Weighted clusters for the spin-1/2 Heisenberg model on the anisotropic honeycomb lattice, J = (1, 0.6)

Spins 1/2 sit on the infinite anisotropic honeycomb lattice. Its 2D cell has two sites (A1, A2), and A2(−1,0) is A2 shifted by (−1,0) cells. Each cell's three bonds form two symmetry classes:
class 1, J₁ = 1: A1–A2, A1–A2(−1,0) (making chains)
class 2, J₂ = 0.6: A1–A2(0,−1) (making dimers)
H = Σ J Sᵢ·Sⱼ counts each bond once, with ħ = 1. Bound the ground-state energy per site, e.

Bounds are rounded outwards (lower ones down, upper ones up). Unless stated otherwise, gaps and percentages come from the printed numbers.

Let c₁, c₂ be the means of ⟨S·S⟩ over each class. Then e = c₁ + 0.3 c₂. Adding angular momenta shows 2c₁ ≥ −1 on a two-arm star (A1, A2, A2(−1,0)) and 2c₁ + c₂ ≥ −5/4 on a three-arm star (A1, A2, A2(−1,0), A2(0,−1)). Multiplying by 0.2 and 0.3 and summing gives e ≥ −0.5750.

Any state bounds e from above. These repeat a unit along the given cell vectors, perhaps with commuting or disjoint gates on top, so that interval arithmetic can evaluate them on the infinite lattice.
optimized unit | repeated by | e ≤
two unentangled spins | (1,0) (0,1) | −0.325 + 10⁻⁶
two spins with 3 commuting gates exp(−iθSᶻSᶻ), one a bond, in local axes | (1,0) (0,1) | −0.4601
one 14-site cluster | (3,1) (1,−2) | −0.4566
one 16-site cluster joined by four 4-site gates | (3,−2) (1,2) | −0.4782

For Anderson's cluster bound, spread one cell's total couplings, 2 for c₁ and 0.6 for c₂, over the matching terms in a cluster, to make an operator W. Averaged over its symmetry copies, ⟨W⟩ = 2e in the ground state, so e ≥ λ/2 for its lowest eigenvalue λ. The weights can be tuned, and other terms added with weights that cancel over equivalent places, since neither changes that average. These are six of 44 clusters tried with tuned weights, each the best trade-off of bound and simplicity in its size range, except IV, picked as a weaker contrast:
I, A1 with its three neighbours: A1, A2(0,−1), A2, A2(−1,0)
II, A1 with its three neighbours and four further sites: A1, A2(0,−1), A2, A2(−1,0), A1(0,1), A1(−1,1), A1(1,0), A1(−1,0)
III, A1 with its three neighbours and seven further sites: A1, A2(0,−1), A2, A2(−1,0), A1(0,1), A1(−1,1), A2(−1,1), A1(0,−1), A1(1,−1), A1(1,0), A1(−1,0)
IV, a class-2 bond with its four neighbours and six further sites: A1, A2(0,−1), A2, A1(0,−1), A2(−1,0), A1(1,−1), A1(0,1), A1(−1,1), A2(0,−2), A2(1,−2), A2(−1,1), A1(1,−2)
V, A1 with its three neighbours and nine further sites: A1, A2(0,−1), A2, A2(−1,0), A1(0,1), A1(−1,1), A2(−1,1), A1(0,−1), A1(1,−1), A1(1,0), A1(−1,0), A2(1,0), A2(−2,0)
VI, a hexagon with its six neighbours and four further sites: A1, A2, A1(1,0), A2(1,−1), A1(1,−1), A2(0,−1), A1(0,1), A2(1,−2), A1(0,−1), A2(1,0), A2(−1,0), A1(2,−1), A1(−1,0), A1(2,0), A2(−1,−1), A2(2,−1)

The table has certified lower bounds on e, with the number of free weights in brackets. The gap is from a row's best bound to the best trial state's energy, relative to that energy's magnitude, 0.4782.
cluster | sites | bonds by class | equal weights | tuned weights | added pair terms | added four-site terms | gap | seconds
I | 4 | 2+1 | −0.5545 | none free | none free | none free | 16% | <0.1
II | 8 | 4+3 | −0.5521 | −0.5266 (2) | −0.5172 (7) | −0.5169 (25) | 8.1% | 0.3
III | 11 | 8+3 | −0.5389 | −0.5157 (4) | −0.5062 (17) | −0.5050 (147) | 5.6% | 28
IV | 12 | 8+5 | −0.5906 | −0.5474 (2) | −0.5325 (7) | −0.5286 (33) | 11% | 3
V | 13 | 10+3 | −0.5629 | −0.5128 (5) | −0.5053 (25) | not run | 5.7% | 2
VI | 16 | 12+6 | −0.5419 | −0.5071 (4) | −0.5012 (16) | not run | 4.8% | 25
On VI, tuned weights close 55% of the gap from −0.5419 and added pair terms 9.3%. The 11 sites of III beat the 12 of IV by 0.0236.

Number the sites of VI from 1 to 16. Each row's terms share its weight evenly.
for | terms | equal weight | mean in a ground state of that W | tuned weight
c₁ | 1–2, 2–3, 4–5, 5–6 | 2/3 | −0.355 | 1.16
c₁ | 1–11, 3–10, 4–12, 6–9 | 2/3 | −0.396 | 0.7
c₁ | 9–15, 10–14, 11–13, 12–16 | 2/3 | −0.541 | 0.14
c₂ | 1–6, 3–4 | 0.2 | −0.317 | 0.45
c₂ | 2–7, 5–8 | 0.2 | −0.456 | 0.16
c₂ | 13–15, 14–16 | 0.2 | −0.335 | −0.01
Equal weights let c₁ be −0.541 on 9–15 but −0.355 on the equivalent 1–2. Tuning gives these two terms the weights 0.035 and 0.29, and both means become −0.420 in a mixture of the tuned W's lowest states. For total Sᶻ = 0, 1, 2, 3, 4, W's lowest levels are −1.0141, −1.0104, −1.0011, −0.9688, −0.9064, and no other sector goes below the least of them. With these rounded weights, interval Cholesky factorization proves W ≥ −1.0141, so e ≥ −0.5071.

That optimum still tells apart operators that the lattice makes equivalent. Added terms equalize the sets (a), (b) and (c) in turn, each the best of up to four tried, using seven of the twelve further free weights.
set | added terms | mean just before its turn | weight
(a) | S·S on 1–4, 3–6 | −0.156 | 0.019
(a) | S·S on 1–15, 3–16, 4–14, 6–13 | −0.171 | 0.083
(a) | S·S on 7–10, 7–11, 8–9, 8–12 | −0.269 | −0.102
(b) | S·S on 1–5, 2–4, 2–6, 3–5 | 0.169 | −0.123
(b) | S·S on 1–7, 3–7, 4–8, 6–8 | 0.170 | −0.087
(b) | S·S on 1–9, 3–12, 4–10, 6–11 | 0.185 | 0.167
(b) | S·S on 9–13, 10–16, 11–15, 12–14 | 0.192 | 0.043
(c) | S·S on 1–12, 3–9, 4–11, 6–10 | 0.155 | −0.066
(c) | S·S on 2–15, 2–16, 5–13, 5–14 | 0.164 | 0.028
(c) | S·S on 7–13, 7–14, 8–15, 8–16 | 0.204 | 0.038
The six earlier weights are now 1.218, 0.7, 0.082, 0.412, 0.183, 0.005. With this rounding, W ≥ −1.0041, so e ≥ −0.5021, a gain of 0.005. With unrounded weights, the three steps bring 60%, 24% and 16% of the gain. The table's −0.5012 comes from a separate certificate, with all 16 free weights tuned to seven decimals.

The best lower bound is the table's entry for VI with added pair terms, whose certificate isn't printed. So −0.5012 ≤ e ≤ −0.4782, which is 0.1532 to 0.1762 below the unentangled state's −0.325. Quantum Monte Carlo on 968 sites at temperature 1/40 gives an uncertified −0.4842 ± 0.0001, 74% of the way from the lower bound to the upper.
uncertified mean | optimum of cluster VI | best trial state | difference × coefficient in e
c₁ | −0.4220 | −0.4075 | 0.0145
c₂ | −0.2638 | −0.2359 | 0.0084
The last column adds up to 0.0229, which differs from cluster VI's gap of 0.0230 owing to rounding.

Retuning cluster V, without added terms, at other values of J₂ gives these bounds, beside its uncertified means:
J₂ | e ≥ | c₁ | c₂
0 | −0.4564 | −0.46 | 0.004
0.2 | −0.4684 | −0.45 | −0.16
0.4 | −0.4878 | −0.44 | −0.22
0.8 | −0.5435 | −0.41 | −0.34
1 | −0.5800 | −0.38 | −0.39
1.4 | −0.6699 | −0.32 | −0.50
Used as a trial state at another J₂, the original ground state has energy e + (0.5 c₂)(J₂ − 0.6), which can't be below that row's bound. Since e ≤ −0.4782, J₂ = 1.4 gives c₂ ≥ (−0.6699 + 0.4782)/0.4 ≥ −0.480 and J₂ = 0 gives c₂ ≤ (−0.4564 + 0.4782)/(−0.3) ≤ −0.072.